A lower bound from overlapping impurity models for a 12-site piece of the triangular lattice in the Hubbard model

The sites, with one orbital each, lie on a triangular grid:

 1   2       3   4
   5   6   7   8
 9      10
  11  12

The 17 nearest-neighbour bonds are 1–2, 3–4, 5–6–7–8, 11–12, 1–5, 2–5, 2–6, 3–7, 3–8, 4–8, 5–9, 6–10, 7–10, 9–11 and 10–12. The Hamiltonian is H = −Σ tᵢⱼhᵢⱼ + U Σ nᵢ↑nᵢ↓, where hᵢⱼ = Σσ (c†ᵢσ cⱼσ + h.c.) hops along a bond. The hopping tᵢⱼ is 2 on 2–6, and 1 on the other bonds, with U = 3.

We bound E₀, the lowest energy of this finite lattice model with 11 electrons, by writing H as small impurity models plus free electrons.

Bounds are rounded outwards (lower ones down, upper ones up). Gaps and their percentages come from the printed numbers.

The one-electron levels are −3.568, −2.575, −1.601, −1.327, −0.162, 0.216, 0.569, 1, 1.194, 1.680, 1.970 and 2.605, so 11 free electrons leave an open shell, with one in the orbital at 0.216. The best determinant found gives −11.096 and a Lanczos vector of spin 1/2 over 731,808 determinants gives E₀ ≤ −12.137. The difference, 1.041, serves as the correlation energy.

Let P be the spin-summed density matrix of free electrons at a temperature τ. For τ = 0.7, the best of seven tried for single sites, the chemical potential is −0.02 and the occupations, each rounded from its full value, are 1.99, 1.95, 1.81, 1.73, 1.10, 0.83, 0.60, 0.38, 0.30, 0.16, 0.11 and 0.05. In P, site i is tied to just one other orbital, its bath fᵢ ∝ Σ Pᵢⱼcⱼ over j ≠ i. Since 3n↑n↓ = 1.5(n − 1)² + 1.5(n − 1), we take from H, for each site, the two-orbital piece 1.5(nᵢ − 1)² − vΣσ(c†ᵢσfᵢσ + h.c.) + a(nᵢ − 1) + b(Σσ f†ᵢσfᵢσ − 1), with fᵢ normalized. What remains has no interaction, and the lowest energies of all the parts add up to a lower bound, although the fᵢ overlap. A piece's lowest energy is taken over all electron numbers. Below, fᵢ is row i of 100P, rounded and without its smallest entries, for the first of the equivalent sites; v, a and b are tuned; and the slack is the piece's mean in the symmetry-averaged trial state less its bound.

sites | fᵢ ∝ | v | a | b | energy ≥ | slack
1 | 40c₅ + 34c₂ − 8c₇ − 8c₁₀ − 4c₆ − 3c₁₁ | 0.39 | −0.02 | −0.25 | −0.3366 | 0.164
2 | 65c₆ + 37c₅ + 34c₁ − 7c₉ − 5c₁₂ − 4c₃ − 4c₇ − 4c₈ − 4c₁₀ − 3c₁₁ | 0.63 | 0.06 | −0.57 | −0.7612 | 0.158
3, 8 | 46c₈ + 44c₄ + 37c₇ − 4c₂ − 4c₁₀ − 4c₁₂ − 3c₆ | 0.54 | 0.41 | −0.43 | −0.6431 | 0.115
4 | 44c₃ + 44c₈ − 8c₁₀ − 6c₆ − 4c₇ | 0.47 | 0.12 | −0.38 | −0.4850 | 0.139
5 | 44c₉ + 40c₁ + 37c₂ + 28c₆ − 7c₁₀ − 7c₁₂ − 5c₇ + 3c₁₁ | 0.57 | 0.25 | −0.33 | −0.6515 | 0.146
6 | 65c₂ + 36c₁₀ + 33c₇ + 28c₅ − 6c₄ − 6c₁₁ − 4c₁ − 4c₉ − 3c₃ − 3c₈ | 0.65 | −0.04 | −0.51 | −0.7758 | 0.161
7 | 43c₁₀ + 37c₃ + 37c₈ + 33c₆ − 8c₁ − 5c₅ − 4c₂ − 4c₄ − 4c₁₁ | 0.6 | −0.09 | −0.51 | −0.6845 | 0.145
9 | 50c₁₁ + 44c₅ − 7c₂ − 7c₁₀ − 4c₆ | 0.59 | −0.03 | −0.03 | −0.6482 | 0.153
10 | 47c₁₂ + 43c₇ + 36c₆ − 8c₁ − 8c₄ − 7c₅ − 7c₉ − 4c₂ − 4c₃ − 4c₈ | 0.49 | 0.06 | −0.09 | −0.4863 | 0.160
11 | 50c₉ + 50c₁₂ − 6c₆ − 4c₇ − 3c₁ − 3c₂ + 3c₅ | 0.51 | −0.04 | −0.16 | −0.5176 | 0.120
12 | 50c₁₁ + 47c₁₀ − 7c₅ − 5c₂ − 4c₃ − 4c₈ | 0.55 | −0.15 | −0.19 | −0.5816 | 0.125

The 12 pieces add up to at least −7.2145. H's one-body matrix less theirs has eigenvalues e = −1.197, −0.243, −0.051, 0.068, 0.080, 0.084, 0.085 (twice), 0.436, 0.669, 1.082 and 1.841, and the remainder is Σ e(n − 1) over those orbitals, plus (U/2)(11 − 12) = −1.5. With 11 electrons Σ e(n − 1) is at least −5.541, so E₀ ≥ −1.5 − 5.541 − 7.2145 = −14.2555. The 12 pieces' slacks add up to 1.701, which is 80% of the 2.1185 between this and the upper bound.

With P unrounded, τ sets how far the baths reach. A piece can also be a bond with its baths (orthogonalized to it and each other), any one-body terms and tuned shares of U. Each bound is found and verified in about 0.2 s for sites and 1.1 s for bonds, and gaps are shares of the correlation energy.

τ | neighbours' share of Σ Pᵢⱼ², i ≠ j | E₀ ≥ from 12 sites | gap | E₀ ≥ from 17 bonds | gap
0.1 | 86% | −14.540 | 231% | −13.294 | 111%
0.2 | 90% | −14.355 | 213% | −13.267 | 109%
0.3 | 93% | −14.303 | 208% | −13.253 | 107%
0.5 | 96% | −14.257 | 204% | −13.190 | 101%
0.7 | 98% | −14.211 | 199% | −13.138 | 96%
1 | 99% | −14.220 | 200% | −13.120 | 94%
2 | 99.9% | −14.347 | 212% | −13.193 | 101%

Without baths, the bounds and gaps are −18.115 (574%) for sites, −16.614 (430%) for bonds, −14.757 (252%) for triples and −13.470 (128%) for connected sets of four. At best, −13.120 ≤ E₀ ≤ −12.137. At other U, the best of those temperatures give:

U | best determinant | E₀ ≤ | τ | E₀ ≥ from sites | gap | τ | E₀ ≥ from bonds | gap
0.5 | −16.9692 | −17.0059 | 0.1 | −17.3003 | 802% | 0.1 | −17.1088 | 280%
1 | −15.703 | −15.850 | 0.1 | −16.452 | 410% | 0.1 | −16.116 | 181%
2 | −13.228 | −13.811 | 0.2 | −15.199 | 238% | 0.1 | −14.496 | 117%
4 | −9.452 | −10.818 | 1 | −13.385 | 188% | 1 | −12.017 | 88%
8 | −6.134 | −7.792 | 2 | −11.419 | 219% | 2 | −9.426 | 99%